Klein–Gordon levels of a spinless particle in the cut-off Coulomb potential, from both sides

In the continuum in three dimensions (ħ = c = 1, unit mass), (E − V)²ψ = (1 − ∇²)ψ with V = −0.8/(r + 3). Bound the lowest positive E for ℓ = 0, ℓ = 1 and ℓ = 2. Errors are relative to the binding energy 1 − E.

Bounds are rounded outwards (lower ones down, upper ones up). Errors come from the printed numbers.

In each sector, and for any φ(r), completing a square gives 1 − ∇² ≥ M = 1 + φ′ + (2ℓ + 2)φ/r − φ². A solution needs (E − V)² ≥ M somewhere, and V ≤ 0, so E ≥ inf L with L = V + √M. From above, a trial energy E < 1 is at or above the level once ⟨(E − V)²⟩ ≥ 1 + ⟨p²⟩ in some state, so any reduced radial function u gives E ≤ ⟨V⟩ + √(1 + ⟨p²⟩ − ⟨V²⟩ + ⟨V⟩²). From a simple start, and with coefficients from convex optimization, each step adds the term that does best and can be rounded and proved in interval arithmetic, with near ties going to the shorter formula. A few of the others, picked by rank, are compared with it, using unrounded and uncertified optima. The tables give L at a few radii, the lower bound's error, and the time to round and prove it. Errors are measured from the middle of a validated node count's interval.

Take ℓ = 0.
1. With φ = 0.26, M = 0.52/r + 0.9324 and L ≥ 0.9163, tightest at r ≈ 3.8.
2. Adding r/√(25 + r²) removes 90% of the error. That gain would be 96% as large with r e^(−0.1r) and 50% with r/(10 + r). With φ = 0.09 + 0.226r/√(25 + r²), M = 0.18/r + 0.9919 + 0.678/√(25 + r²) − 0.04068r/√(25 + r²) − 0.051076r²/(25 + r²) − 0.226r²/(25 + r²)^(3/2) and L ≥ 0.926, tightest at r ≈ 6.8.
3. Adding 1/(2 + r) removes 73% of the error. That gain would be 74% as large with r e^(−2r) and 8.0% with r/(10 + r). With φ = 0.264 + 0.08r/√(25 + r²) − 0.528/(2 + r), φ′ + 2φ/r = 0.528/r + 0.08(75 + 2r²)/(25 + r²)^(3/2) − 0.528(4 + r)/(r(2 + r)²) and L ≥ 0.92679, tightest at r ≈ 1.5 and 5.8.
4. Adding 1/(5 + r) removes 78% of the error. That gain would be 97% as large with r/√(400 + r²) and 36% with r e^(−0.5r). With φ = 0.35 + 0.0247r/√(25 + r²) − 0.501/(2 + r) − 0.4975/(5 + r), φ′ + 2φ/r = 0.7/r + 0.0247(75 + 2r²)/(25 + r²)^(3/2) − 0.501(4 + r)/(r(2 + r)²) − 0.4975(10 + r)/(r(5 + r)²) and L ≥ 0.927014, tightest at r ≈ 2.7 and 8.2.
A node count gives 0.9270772 < E < 0.9270773.
step | L(1) | L(2.8) | L(5.1) | L(8.5) | L(10) | error | time
1 | 1.0052 | 0.9195 | 0.9183 | 0.9272 | 0.9306 | 15% | 20 ms
2 | 0.9372 | 0.9265 | 0.9264 | 0.9263 | 0.9270 | 1.5% | 70 ms
3 | 0.92711 | 0.92705 | 0.92683 | 0.92717 | 0.92760 | 0.39% | 0.2 s
4 | 0.92827 | 0.927015 | 0.927042 | 0.927015 | 0.927023 | 0.087% | 0.2 s
u = r e^(−0.24r) has ⟨p²⟩ = 36/625 = 0.0576, ⟨V⟩ ≈ −0.09937 and ⟨V²⟩ ≈ 0.01124, so the root is about 1.02773 and E ≤ 0.9284 (1.8%). u = r e^(−0.32√(r² + 16)) has ⟨p²⟩ ≈ 0.0606601, ⟨V⟩ ≈ −0.1022357 and ⟨V²⟩ ≈ 0.0115615, so the root is about 1.0293448 and E ≤ 0.927110 (0.045%). The Schrödinger level, near 0.928055 with its rest mass, is too high by about 1.3%.

Take ℓ = 1. As V ≥ −0.8/r, N = ½ + √(2.25 − 0.64) ≈ 1.76886 gives E ≥ N/√(N² + 0.64) ≥ 0.9111 (124%).
1. With φ = 0.23, M = 0.92/r + 0.9471 and L ≥ 0.9576, tightest at r ≈ 9.0.
2. Adding e^(−0.2r) removes 91% of the error. That gain would be 99% as large with r/√(100 + r²). With φ = 0.24 − 0.158e^(−0.2r), M = 0.96/r + 0.9424 − 0.632e^(−0.2r)/r + 0.10744e^(−0.2r) − 0.024964e^(−0.4r) and L ≥ 0.96015, tightest at r ≈ 12.
3. Adding 1/(5 + r) removes 49% of the error. That gain would be 89% as large with r e^(−0.1r). With φ = 0.27 − 0.07e^(−0.2r) − 0.611/(5 + r), M = 1.08/r + 0.9271 − 0.28e^(−0.2r)/r + 0.0518e^(−0.2r) − 2.444/(r(5 + r)) + 0.32994/(5 + r) − 0.0049e^(−0.4r) − 0.08554e^(−0.2r)/(5 + r) + 0.237679/(5 + r)² and L ≥ 0.96027, tightest at r ≈ 5.5 and 14.
A node count gives 0.9603949 < E < 0.9603950.
step | L(3) | L(6.5) | L(10) | L(16) | L(20) | error | time
1 | 0.9864 | 0.9592 | 0.9578 | 0.9602 | 0.9618 | 7.1% | 20 ms
2 | 0.96130 | 0.96031 | 0.96019 | 0.96046 | 0.96110 | 0.62% | 50 ms
3 | 0.96215 | 0.96031 | 0.96033 | 0.96029 | 0.96041 | 0.32% | 0.1 s
u = r² e^(−0.22r) has ⟨p²⟩ = 0.0484, ⟨V⟩ ≈ −0.062993 and ⟨V²⟩ ≈ 0.004500, so the root is about 1.023654 and E ≤ 0.96067 (0.69%). u = r^2.38 e^(−0.259r) has ⟨p²⟩ ≈ 0.0478250, ⟨V⟩ ≈ −0.0630042 and ⟨V²⟩ ≈ 0.0044244, so the root is about 1.0234110 and E ≤ 0.960407 (0.030%).

Take ℓ = 2. As V ≥ −0.8/r, N = ½ + √(6.25 − 0.64) ≈ 2.86854 gives E ≥ N/√(N² + 0.64) ≥ 0.9632 (54%).
1. With φ = 0.19, M = 1.14/r + 0.9639 and L ≥ 0.9753, tightest at r ≈ 15.
2. Adding e^(−0.1r) removes 92% of the error. That gain would be 97% as large with r/(25 + r²). With φ = 0.202 − 0.0796e^(−0.1r), M = 1.212/r + 0.959196 − 0.4776e^(−0.1r)/r + 0.0401184e^(−0.1r) − 0.00633616e^(−0.2r) and L ≥ 0.976091, tightest at r ≈ 12 and 23.
3. Adding 1/(2 + r) removes 75% of the error. That gain would be 95% as large with r/(4 + r²). With φ = 0.2112 − 0.028e^(−0.1r) − 0.3657/(2 + r), M = 1.2672/r + 0.95539456 − 0.168e^(−0.1r)/r + 0.0146272e^(−0.1r) − 0.000784e^(−0.2r) − 2.1942/(r(2 + r)) + 0.15447168/(2 + r) − 0.0204792e^(−0.1r)/(2 + r) + 0.23196351/(2 + r)² and L ≥ 0.97614, tightest at r ≈ 10 and 22.
A node count gives 0.976156339 < E < 0.976156340.
step | L(7) | L(12) | L(18) | L(25) | L(40) | error | time
1 | 0.98149 | 0.97570 | 0.97543 | 0.97617 | 0.97759 | 3.6% | 20 ms
2 | 0.976796 | 0.976092 | 0.976105 | 0.976097 | 0.976388 | 0.27% | 60 ms
3 | 0.976241 | 0.976146 | 0.976147 | 0.976144 | 0.976262 | 0.069% | 0.1 s
u = r³ e^(−0.19r) has ⟨p²⟩ = 0.0361, ⟨V⟩ ≈ −0.0415613 and ⟨V²⟩ ≈ 0.0019340, so the root is about 1.0177885 and E ≤ 0.976228 (0.30%). u = r^3.4 e^(−0.211r) has ⟨p²⟩ ≈ 0.034767921, ⟨V⟩ ≈ −0.040990426 and ⟨V²⟩ ≈ 0.001858994, so the root is about 1.017147552 and E ≤ 0.97615713 (0.0033%).

Without the node counts, the best bounds above put the steps from one of these levels to the next between 0.03316 and 0.03340, and between 0.01573 and 0.01589.